Frustration among nine commuting Pauli strings on five qubits

Each site has a spin ½ with Pauli matrices X, Y, Z, and a string is a product of these. Using the relations among its commuting terms, find the lowest eigenvalue E₀ of
  (a) H = −X₁Z₂ − Z₃Z₄ + Z₃X₅ − Z₄X₅ − Y₁Y₂Z₄ − Z₁X₂Z₄ + Y₁Y₂X₅ − Z₁X₂X₅ − Z₂X₃X₄Z₅
  (b) H = Y₁Y₂ + 2Y₃Z₄ − 2Z₄Z₅ − 3X₁X₂Y₃ + 2Z₁Z₂Y₃ − 2Z₁Z₂Z₄ − 2X₁X₂Z₄ + Z₁Z₂Z₅ − Y₁Y₂Z₄Z₅
  (c) H = −5Z₁Z₂ + 2X₃X₄ − 3X₃Z₅ + 4X₄Z₅ − 4X₁X₂X₃ − 5Y₁Y₂X₄ − 5X₁X₂X₄ − 4Z₁Z₃Z₄X₅ − 2Z₂Z₃Y₄Y₅
  (d) H = −Z₁X₂ − Y₃Z₄ + Y₃X₅ − Z₄X₅ − Y₁Y₂Y₃ + X₁Z₂Y₃ − X₁Z₂Z₄ + Y₁Y₂X₅ + X₁Z₂X₅

(a) Give each string the sign that H favours: g₁ = X₁Z₂, g₂ = Z₃Z₄, g₃ = −Z₃X₅, g₄ = Z₄X₅, g₅ = Y₁Y₂Z₄, g₆ = Z₁X₂Z₄, g₇ = −Y₁Y₂X₅, g₈ = Z₁X₂X₅, g₉ = Z₂X₃X₄Z₅. With the projectors uₖ = (1 − gₖ)/2,
  H = −9 + 2u₁ + 2u₂ + 2u₃ + 2u₄ + 2u₅ + 2u₆ + 2u₇ + 2u₈ + 2u₉.

Where a product is −1, at least one factor is −1. Among the frustrated products are
  g₁g₇g₈ = (−Z₁X₂X₅)(Z₁X₂X₅) = −1, so u₁ + u₇ + u₈ ≥ 1
  g₂g₃g₄ = (−Z₄X₅)(Z₄X₅) = −1, so u₂ + u₃ + u₄ ≥ 1
With weights 2 and 2 they add up to 2u₁ + 2u₂ + 2u₃ + 2u₄ + 2u₇ + 2u₈ ≥ 4. No coefficient exceeds H's, so E₀ ≥ −9 + 4 = −5.

The strings g₁, g₂, g₃, g₅ and g₉ are independent, so some state has g₁ = g₂ = g₃ = g₅ = g₉ = 1. In it
  g₄ = −g₂g₃ = −1
  g₆ = g₁g₅ = 1
  g₇ = g₂g₃g₅ = 1
  g₈ = −g₁g₂g₃g₅ = −1
It pays for g₄ and g₈, and has energy −9 + 2 + 2 = −5. The bounds meet, so E₀ = −5.

(b) Let g₁ = −Y₁Y₂, g₂ = −Y₃Z₄, g₃ = Z₄Z₅, g₄ = X₁X₂Y₃, g₅ = −Z₁Z₂Y₃, g₆ = Z₁Z₂Z₄, g₇ = X₁X₂Z₄, g₈ = −Z₁Z₂Z₅, g₉ = Y₁Y₂Z₄Z₅. Then
  H = −16 + 2u₁ + 4u₂ + 4u₃ + 6u₄ + 4u₅ + 4u₆ + 4u₇ + 2u₈ + 2u₉.

Among the frustrated products are
  g₁g₄g₅ = (Z₁Z₂Y₃)(−Z₁Z₂Y₃) = −1, so u₁ + u₄ + u₅ ≥ 1
  g₂g₄g₇ = (−X₁X₂Z₄)(X₁X₂Z₄) = −1, so u₂ + u₄ + u₇ ≥ 1
  g₃g₆g₈ = (Z₁Z₂Z₅)(−Z₁Z₂Z₅) = −1, so u₃ + u₆ + u₈ ≥ 1
With weights 2, 4 and 2 they add up to 2u₁ + 4u₂ + 2u₃ + 6u₄ + 2u₅ + 2u₆ + 4u₇ + 2u₈ ≥ 8, so E₀ ≥ −16 + 8 = −8.

The strings g₁, g₂, g₃ and g₄ are independent, so some state has g₁ = −1, g₂ = g₃ = g₄ = 1. In it
  g₅ = −g₁g₄ = 1
  g₆ = −g₁g₂g₄ = 1
  g₇ = −g₂g₄ = −1
  g₈ = g₁g₂g₃g₄ = −1
  g₉ = −g₁g₃ = 1
It pays for g₁, g₇ and g₈, and has energy −16 + 2 + 4 + 2 = −8. The bounds meet, so E₀ = −8.

(c) Let g₁ = Z₁Z₂, g₂ = −X₃X₄, g₃ = X₃Z₅, g₄ = −X₄Z₅, g₅ = X₁X₂X₃, g₆ = Y₁Y₂X₄, g₇ = X₁X₂X₄, g₈ = Z₁Z₃Z₄X₅, g₉ = Z₂Z₃Y₄Y₅. Then
  H = −34 + 10u₁ + 4u₂ + 6u₃ + 8u₄ + 8u₅ + 10u₆ + 10u₇ + 8u₈ + 4u₉.

Among the frustrated products are
  g₁g₆g₇ = (−X₁X₂X₄)(X₁X₂X₄) = −1, so u₁ + u₆ + u₇ ≥ 1
  g₂g₅g₇ = (−X₁X₂X₄)(X₁X₂X₄) = −1, so u₂ + u₅ + u₇ ≥ 1
  g₁g₄g₈g₉ = (−Z₁Z₂X₄Z₅)(Z₁Z₃Z₄X₅)(Z₂Z₃Y₄Y₅) = (−Z₂Z₃Y₄Y₅)(Z₂Z₃Y₄Y₅) = −1, so u₁ + u₄ + u₈ + u₉ ≥ 1
With weights 6, 4 and 4 they add up to 10u₁ + 4u₂ + 4u₄ + 4u₅ + 6u₆ + 10u₇ + 4u₈ + 4u₉ ≥ 14, so E₀ ≥ −34 + 14 = −20.

The strings g₁, g₂, g₃, g₅ and g₈ are independent, so some state has g₁ = g₂ = g₃ = g₅ = g₈ = 1. In it
  g₄ = g₂g₃ = 1
  g₆ = g₁g₂g₅ = 1
  g₇ = −g₂g₅ = −1
  g₉ = −g₁g₂g₃g₈ = −1
It pays for g₇ and g₉, and has energy −34 + 10 + 4 = −20. The bounds meet, so E₀ = −20.

(d) Let g₁ = Z₁X₂, g₂ = Y₃Z₄, g₃ = −Y₃X₅, g₄ = Z₄X₅, g₅ = Y₁Y₂Y₃, g₆ = −X₁Z₂Y₃, g₇ = X₁Z₂Z₄, g₈ = −Y₁Y₂X₅, g₉ = −X₁Z₂X₅. Then
  H = −9 + 2u₁ + 2u₂ + 2u₃ + 2u₄ + 2u₅ + 2u₆ + 2u₇ + 2u₈ + 2u₉.

Among the frustrated products are
  g₁g₅g₆ = (X₁Z₂Y₃)(−X₁Z₂Y₃) = −1, so u₁ + u₅ + u₆ ≥ 1
  g₂g₃g₄ = (−Z₄X₅)(Z₄X₅) = −1, so u₂ + u₃ + u₄ ≥ 1
With weights 2 and 2 they add up to 2u₁ + 2u₂ + 2u₃ + 2u₄ + 2u₅ + 2u₆ ≥ 4, so E₀ ≥ −9 + 4 = −5.

The strings g₁, g₂, g₃ and g₅ are independent, so some state has g₁ = g₂ = g₃ = g₅ = 1. In it
  g₄ = −g₂g₃ = −1
  g₆ = −g₁g₅ = −1
  g₇ = g₁g₂g₅ = 1
  g₈ = g₃g₅ = 1
  g₉ = g₁g₃g₅ = 1
It pays for g₄ and g₆, and has energy −9 + 2 + 2 = −5. The bounds meet, so E₀ = −5.